The best shape of cluster for the extended Hubbard model on the Bernal bilayer of honeycomb lattices at n = 1

Spin-½ electrons move on an infinite two-dimensional lattice with sites A, B, C and D in each cell. Each cell's bonds, with the far end's cell offset in brackets, are of two types:
  α (in the layers): A–B, C–D, B–A(1,0), D–C(1,0), B–A(0,1), D–C(0,1), with t = 1, V = 1
  β (between the layers): B–C, with t = 0.5, V = 0.5
Coordination numbers are 3 for A and D, and 4 for B and C.

  H = Σ_bonds [−t T_ij + V q_i q_j] + Σ_sites (U/2) q_i²,

with T_ij = Σ_σ (c†_iσ c_jσ + h.c.) and q_i = n_i − 1. Here U = 10. There is n = 1 electron per site, and e is the ground-state energy per site.

Which of these clusters of six sites gives the highest lower bound on e? Sites are named by position, so B10 is site B of cell (1,0).
  (a) A01 B01 C01 B10 C10 A11
  (b) B00 C00 D00 B01 C01 C10
  (c) A01 B01 C01 B10 A11 B11
  (d) B01 C01 D01 C10 D10 C11
  (e) B00 C00 A01 B01 A10 B10
  (f) B00 C00 D00 A01 C01 C10
  (g) A00 B00 C00 D00 A01 A10
  (h) D00 A01 B01 C01 D01 A11
  (i) B00 C00 D00 A01 B01 C01

Bounds are rounded outwards (lower ones down, upper ones up), and a tiny safety margin can shift even round values. Gaps come from the printed numbers.

Averaging a ground state over the lattice's symmetries keeps its energy and gives equivalent terms equal means. The equivalent sites are A ~ D and B ~ C. So if a cluster operator h has the same total coefficient, for each type of term, as one cell of H, then 4e = ⟨h⟩, which is at least the lowest level λ of h over all sectors of particle number and Sᶻ. Particle–hole symmetry makes a chemical potential unnecessary. A cluster's means refer to the lowest state of h, or to a mixture if there are several. A cell has six α bonds and one β bond, so with the sites numbered as listed, equal weights are:
cluster | bonds | shape | weight of a bond (α, β) | of a site (A, B)
(a) | α 12 26 46, β 23 45 | tree | 2, 1/2 | 1, 1/2
(b) | α 23 35 36, β 12 45 | tree | 2, 1/2 | 2, 2/5
(c) | α 12 25 45 56, β 23 | tree | 3/2, 1 | 1, 1/2
(d) | α 23 36 45 56, β 12 | path | 3/2, 1 | 1, 1/2
(e) | α 13 15 34 56, β 12 | tree | 3/2, 1 | 1, 1/2
(f) | α 14 23 35 36, β 12 | tree | 3/2, 1 | 1, 1/2
(g) | α 12 25 26 34, β 23 | tree | 3/2, 1 | 1/2, 1
(h) | α 14 23 36 45, β 34 | tree | 3/2, 1 | 1/2, 1
(i) | α 14 23 36 45, β 12 56 | 6-ring | 3/2, 1/2 | 1, 1/2

Upper bounds come from trial states. Uncorrelated sites, filled at random so as to minimize just the on-site terms, have energy 0. A Hartree–Fock state (local spins up to 0.46, hardly any net spin) gives e ≤ −0.3369. Separate strips holding 6/7 of the bonds, in matrix-product states of bond dimension 120, give e ≤ −0.3380. A gap is the distance from a lower bound to −0.3380, relative to the energy 0.3380 gained over the uncorrelated sites.

N lists the particle numbers in one optimal mixture, with uncertified probabilities.
cluster | equal weights | optimized weights | gap | N | seconds
(a) | −1.2266 | −0.7824 | 131% | 5 (0.015), 6 (0.969), 7 (0.016) | 1
(b) | −0.7696 | −0.6785 | 101% | 5 (0.07), 6 (0.86), 7 (0.07) | 0.2
(c) | −0.8978 | −0.6035 | 79% | 5 (0.04), 6 (0.92), 7 (0.04) | 0.4
(d) | −0.9428 | −0.8054 | 138% | 6 | 0.5
(e) | −0.9441 | −0.7283 | 115% | 6 (0.99), others (0.01) | 0.3
(f) | −0.9424 | −0.6871 | 103% | 5 (0.06), 6 (0.88), 7 (0.06) | 0.4
(g) | −0.9371 | −0.6668 | 97% | 5 (0.05), 6 (0.89), 7 (0.05), others (0.01) | 0.3
(h) | −0.9444 | −0.9444 | 179% | 6 | 0.2
(i) | −0.9531 | −0.9531 | 182% | 6 | 0.2

Cluster (c) is best after optimization, while with equal weights (b) is best. More bonds do not settle it: (i) has 6, against 5 in (c). Reweighting helps (a) most, by 0.4442.

The weights of (g) round to
  h = −6(T_12 + T_25 + T_26)/3 − 0.5 T_23 + 10(q_1² + q_5² + q_6²)/3 + 10.01 q_2² − 0.01 q_3² + 6(q_1 q_2 + q_2 q_5 + q_2 q_6)/3 + 0.5 q_2 q_3.
With 0, 1, 2, … electrons the lowest levels are about 26.50, 8.99, 2.75, −0.08, −2.666, −2.667, −2.667, −2.667, −2.666, −0.08, 2.75, 8.99, 26.50. The proved minimum gives e ≥ −2.6673/4 ≥ −0.6669. A separate certificate, not shown, has less rounded coefficients, and its own minimum over all particle numbers gives −0.6668.

For (c), h is the sum over rows of the coefficient times the average of the operators.
operators | equal share | mean at equal shares (uncertified) | optimized coefficient, rounded
T_ij on α bonds, total −6:
  T_12 | 1/4 | 1.28 | −0.55
  T_25 | 1/4 | 0.62 | −2.47
  T_45, T_56 | 1/2 | 1.01 | −2.98
q_i² on A and D, total 10:
  q_1² | 1/2 | 0.14 | 0.08
  q_5² | 1/2 | 0.24 | 9.92
q_i² on B and C, total 10:
  q_2² | 1/4 | 0.20 | 8.26
  q_3² | 1/4 | 0.01 | 0.02
  q_4², q_6² | 1/2 | 0.12 | 1.72
q_i q_j on α bonds, total 6:
  q_1 q_2 | 1/4 | −0.13 | 3.44
  q_2 q_5 | 1/4 | −0.05 | 1.23
  q_4 q_5, q_5 q_6 | 1/2 | −0.09 | 1.33
The terms that leave no choice add −0.5 T_23 + 0.5 q_2 q_3.
The levels are about 26.50, 10.87, −0.02, −1.41, −2.16, −2.413, −2.414, −2.413, −2.16, −1.41, −0.02, 10.87, 26.50. The proved minimum gives e ≥ −2.4139/4 ≥ −0.6035. Equal weights let ⟨T_12⟩ exceed ⟨T_25⟩ by 0.66, and the optimum brings both to about 0.74.

The gap 0.2655 of (c) splits among the terms of H by the difference of their uncertified means:
term | coefficient per site | mean in the bound | in the best trial state | part of the gap
T_ij on α bonds | −1.5 | 0.74463 | 0.41067 | 0.5009
T_ij on β bonds | −0.125 | 0.42984 | 0.17553 | 0.0318
q_i² on A and D | 2.5 | 0.14400 | 0.06412 | −0.1997
q_i² on B and C | 2.5 | 0.11210 | 0.06813 | −0.1099
q_i q_j on α bonds | 1.5 | −0.04746 | −0.02016 | 0.0410
q_i q_j on β bonds | 0.125 | −0.01444 | −0.00417 | 0.0013
These approximate parts add up to 0.2654.

Two shapes can share H, each adding its own λ. Pairing (c) with (g) gives −0.5654, and pairing it with (a), (b), (d), (e), (f), (h) or (i) gains nothing at this precision.

Result: −0.5654 ≤ e ≤ −0.3380, a gap of 67%. The lower bound comes from pairing (c) with (g), by a separate certificate that is not shown.

With U and V set to zero, the optimized bounds become (a) −2.1361, (b) −1.9293, (c) −1.8764, (d) −2.1667, (e) −2.0834, (f) −1.9008, (g) −1.7501, (h) −2.1361 and (i) −2.2501, so now (g) is best.